Ground-state phase diagram of the Ising model on the honeycomb bilayer

The infinite honeycomb bilayer consists of the integer points (x, y, z) with z = 0 or 1 and x − y not divisible by 3, with metric R² = x² + xy + y² + z². Each site has a spin σ = ±1, and H = Σ J σᵢσⱼ, counting each pair once, with couplings labelled by symmetry class.

class | R² | example | pairs per site
1 | 1 | (1,0,0) to (0,1,0), Δz = 0 | 3/2
1′ | 1 | (1,0,0) to (1,0,1), Δz = ±1 | 1/2
2 | 2 | (0,1,0) to (1,0,1) | 3/2
3 | 3 | (2,0,0) to (0,1,0) | 3

Bound the ground-state energy per site, E₀, for all real J₁, J₁′, J₂ and J₃.

With spatial averages C = ⟨σᵢσⱼ⟩, the energy per site is E = (3/2)J₁C₁ + (1/2)J₁′C₁′ + (3/2)J₂C₂ + 3J₃C₃. An inequality that holds in every state of a small cluster can be averaged over all the cluster's symmetry images. That makes it a linear constraint on these moments in any configuration, periodic or not. Below, a, b, c, … are the values on a cluster's sites, in order, and brackets give the classes of their pairs.

On the triangle a (1,0,0), b (2,0,0), c (0,1,0) [ab, ac in class 1; bc in 3], ⟨(b+c−a)²⟩ = 3 − 4C₁ + 2C₃ ≥ 1, as the sum is odd, so L₁ = 1 − 2C₁ + C₃ ≥ 0.
On the right triangle a (1,0,0), b (0,1,0), c (1,0,1) [ab in 1; ac in 1′; bc in 2], (b+c−a)² ≥ 1 gives L₂ = 1 − C₁ − C₁′ + C₂ ≥ 0.
On the sites of L₂, (a−b+c)² ≥ 1 gives L₃ = 1 − C₁ + C₁′ − C₂ ≥ 0.
On (2,0,0), (0,1,0), (1,0,1) [ac, bc in 2; ab in 3], (a+b−c)² ≥ 1 gives L₄ = 1 − 2C₂ + C₃ ≥ 0.
On (1,−1,0), (2,0,0), (0,1,0) [all pairs in class 3], (a+b+c)² ≥ 1 gives L₅ = 1 + 3C₃ ≥ 0.
On the sites of L₄, (a+b+c)² ≥ 1 gives L₆ = 1 + 2C₂ + C₃ ≥ 0.
On the sites of L₂, (a+b−c)² ≥ 1 gives L₇ = 1 + C₁ − C₁′ − C₂ ≥ 0.
On the sites of L₂, (a+b+c)² ≥ 1 gives L₈ = 1 + C₁ + C₁′ + C₂ ≥ 0.
On the sites of L₁, (a+b+c)² ≥ 1 gives L₉ = 1 + 2C₁ + C₃ ≥ 0.
On a (1,−1,0), b (1,0,0), c (2,0,0), d (0,1,0), e (1,0,1) [ab, bc, bd in 1; be in 1′; ae, ce, de in 2; ac, ad, cd in 3], ⟨(a−b+c+d+e)²⟩ = 5 − 6C₁ − 2C₁′ + 6C₂ + 6C₃ ≥ 1, so L₁₀ = 2 − 3C₁ − C₁′ + 3C₂ + 3C₃ ≥ 0.
On the sites of L₁₀, ⟨(a−b+c+d−e)²⟩ = 5 − 6C₁ + 2C₁′ − 6C₂ + 6C₃ ≥ 1, so L₁₁ = 2 − 3C₁ + C₁′ − 3C₂ + 3C₃ ≥ 0.
On the sites of L₁₀, ⟨(a+b+c+d−e)²⟩ = 5 + 6C₁ − 2C₁′ − 6C₂ + 6C₃ ≥ 1, so L₁₂ = 2 + 3C₁ − C₁′ − 3C₂ + 3C₃ ≥ 0.
On the sites of L₁₀, ⟨(a+b+c+d+e)²⟩ = 5 + 6C₁ + 2C₁′ + 6C₂ + 6C₃ ≥ 1, so L₁₃ = 2 + 3C₁ + C₁′ + 3C₂ + 3C₃ ≥ 0.

These, with the obvious 1 − C₃ ≥ 0, enclose a polytope with 8 vertices. As E is linear, its least value at a vertex bounds E₀ from below.

vertex | k with Lₖ = 0 | C₁ | C₁′ | C₂ | C₃ | E
I | 1, 2, 3, 4, 7, 11 | 1 | 1 | 1 | 1 | (3J₁ + J₁′ + 3J₂ + 6J₃)/2
II | 1, 2, 3, 6, 8, 10 | 1 | −1 | −1 | 1 | (3J₁ − J₁′ − 3J₂ + 6J₃)/2
III | 2, 6, 7, 8, 9, 13 | −1 | 1 | −1 | 1 | (J₁′ + 6J₃ − 3J₁ − 3J₂)/2
IV | 3, 4, 7, 8, 9, 12 | −1 | −1 | 1 | 1 | (3J₂ + 6J₃ − 3J₁ − J₁′)/2
V | 1, 2, 4, 5, 7, 10, 11, 12 | 1/3 | 1 | 1/3 | −1/3 | (J₁ + J₁′ + J₂ − 2J₃)/2
VI | 1, 3, 5, 6, 8, 10, 11, 13 | 1/3 | −1 | −1/3 | −1/3 | (J₁ − J₁′ − J₂ − 2J₃)/2
VII | 2, 5, 6, 7, 9, 10, 12, 13 | −1/3 | 1 | −1/3 | −1/3 | (J₁′ − J₁ − J₂ − 2J₃)/2
VIII | 3, 4, 5, 8, 9, 11, 12, 13 | −1/3 | −1 | 1/3 | −1/3 | (J₂ − J₁ − J₁′ − 2J₃)/2

Periodic structures realize these:
I: σ = +1 everywhere.
II: σ = −1 only where z ≡ 0 mod 2 (4-site cell).
III: σ = −1 only where x − y ≡ 1 mod 3 (4-site cell).
IV: σ = −1 only where x − y + z ≡ 2 mod 3 (4-site cell).
V: σ = −1 only where x − y ≡ 1, 2 mod 6 (8-site cell).
VI: σ = −1 only where x − y + 2z ≡ 0, 1, 2 mod 6 (8-site cell).
VII: σ = −1 only where x + y ≡ 0 mod 2 (8-site cell).
VIII: σ = −1 only where x + y + z ≡ 0 mod 2 (8-site cell).

As all 8 are realized, the bound is always exact. A realized vertex is a ground state wherever no adjacent vertex (in brackets) is lower, for example:
VI: J₁ + J₁′ + 2J₂ + 4J₃ ≥ 0 (I), J₁ + 4J₃ ≥ J₂ (II), J₁′ + 4J₃ ≥ 2J₁ + J₂ (III), J₁′ + J₂ ≥ 0 (V), J₁′ ≥ J₁ (VII), J₂ ≥ J₁ (VIII).
VII: 2J₁ + 4J₃ ≥ J₁′ + J₂ (II), 4J₃ ≥ J₁ + J₂ (III), 2J₂ + 4J₃ ≥ J₁ + J₁′ (IV), J₁ + J₂ ≥ 0 (V), J₁ ≥ J₁′ (VI), J₂ ≥ J₁′ (VIII).
VIII: 2J₁ + J₁′ + J₂ + 4J₃ ≥ 0 (I), J₁′ + 4J₃ ≥ J₁ + 2J₂ (III), J₂ + 4J₃ ≥ J₁ (IV), J₁ + J₁′ ≥ 0 (V), J₁ ≥ J₂ (VI), J₁′ ≥ J₂ (VII).

The last table starts from the box in which each moment has its own range, and admits the Lₖ by cluster size. It counts the region's vertices and those that a structure realizes. The searches whose results were kept took 0.4 s.

inequalities | vertices | realized | relative volume
none | 16 | 4 | 6.75
up to 3 sites | 12 | 8 | 1.06
up to 5 sites | 8 | 8 | 1.00